Relaxation rate of a birth–death process with saturable gain

A count n = 0, 1, 2, … rises by one at rate b(n) = 12(n + 1)/(n + 6) (saturable gain) and falls by one at rate d(n) = 0.05n(n − 1)(n − 2) + 0.5 min(n, 3) (three-body loss + service). Bound the generator's gap Δ, with no cut-off on n.

Bounds are rounded outwards (lower ones down, upper ones up), and the constant B in Hardy's inequality is rounded up. Percentages come from the printed bounds.

For any observable f, the differences f(n+1) − f(n) decay under a tridiagonal matrix whose row n is −d(n), a(n) = b(n) + d(n+1), −b(n+1). Constants drop out, so its lowest level is Δ. A positive trial vector with successive ratios v(n) gives Chen's Barta-type bound Δ ≥ inf κ(n), κ = a(n) − d(n)/v(n−1) − b(n+1)v(n).
With v = 1, κ = (3n⁴ + 36n³ + 87n² − 126n − 1200)/[20(n + 6)(n + 7)] for n ≥ 3, and runs −13/14, −4/7, −1/30, 7/30, 69/55, 28/11, …. Its least value is at n = 0, and gives no bound.

From π(n+1)/π(n) = b(n)/d(n+1), the equilibrium π runs 0.0028, 0.011, 0.038, 0.095, 0.188, 0.250, 0.218, 0.127, 0.051, 0.015, 0.0032, …, with median 5. Hardy's inequality gives Δ ≥ 1/(4B), where B is the largest product of a tail's probability and the resistance Σ1/(πb) between it and the median. From the unrounded π, the largest on each side are 0.002770 × 215.6 for n ≤ 0 and 0.4156 × 0.6109 for n ≥ 6. So Δ ≥ 1/(4 × 0.598) ≥ 0.418.

To force κ ≥ x, take p(n) = b(n+1)v(n) from the pivots p(n) = a(n) − x − b(n)d(n)/p(n−1):
n | b | d | a | p at x = 1.28, rounded down | at 1.29, up
0 | 2 | 0 | 2.5 | 1.22 | 1.21
1 | 24/7 | 0.5 | 31/7 | 1.74 | 1.73
2 | 4.5 | 1 | 6.3 | 2.43 | 2.41
3 | 16/3 | 1.8 | 241/30 | 2.8 | 2.76
4 | 6 | 2.7 | 10.5 | 3.43 | 3.35
5 | 72/11 | 4.5 | 309/22 | 4.17 | 3.97
6 | 7 | 7.5 | 19 | 5.13 | 4.49
7 | 96/13 | 12 | 3339/130 | 7.13 | 4.66
8 | 54/7 | 18.3 | 2409/70 | 13.3 | 2.83
9 | 8 | 26.7 | 45.5 | – | −31.2
As p(8) ≥ b(9), continue with v = 1. Then κ(9 + j) − 1.28 ≥ (15j⁴ + 720j³ + 12457j² + 90712j + 222480)/[100(j + 15)(j + 16)] ≥ 0, so Δ ≥ 1.28. The pivot −31.2 shows that a finite block has a level at or below 1.29, so Δ ≤ 1.29.

The same two tests, with x optimized:
pivots kept | tail v | Δ ≥ | Δ ≤ | width over the best upper bound | seconds
2 | 1 | none | 1.84 | – | 0.1
3 | 1 | none | 1.59 | – | 0.1
5 | 1 | 0.684 | 1.378 | 54% | 0.1
7 | 1 | 1.257 | 1.304 | 3.7% | 0.1
9 | 1 | 1.28530 | 1.2874 | 0.16% | 0.1
10 | 1 | 1.28598 | 1.28629 | 0.024% | 0.1
12 | 1 | 1.28608 | 1.28609 | <0.001% | 0.1

So 1.28608 ≤ Δ ≤ 1.28609, a width of under 0.001% of the upper bound. Hardy reaches 33% of that bound. The test function n has ⟨b⟩/Var n ≈ 6.50/2.66, about 1.90 times that bound (uncertified).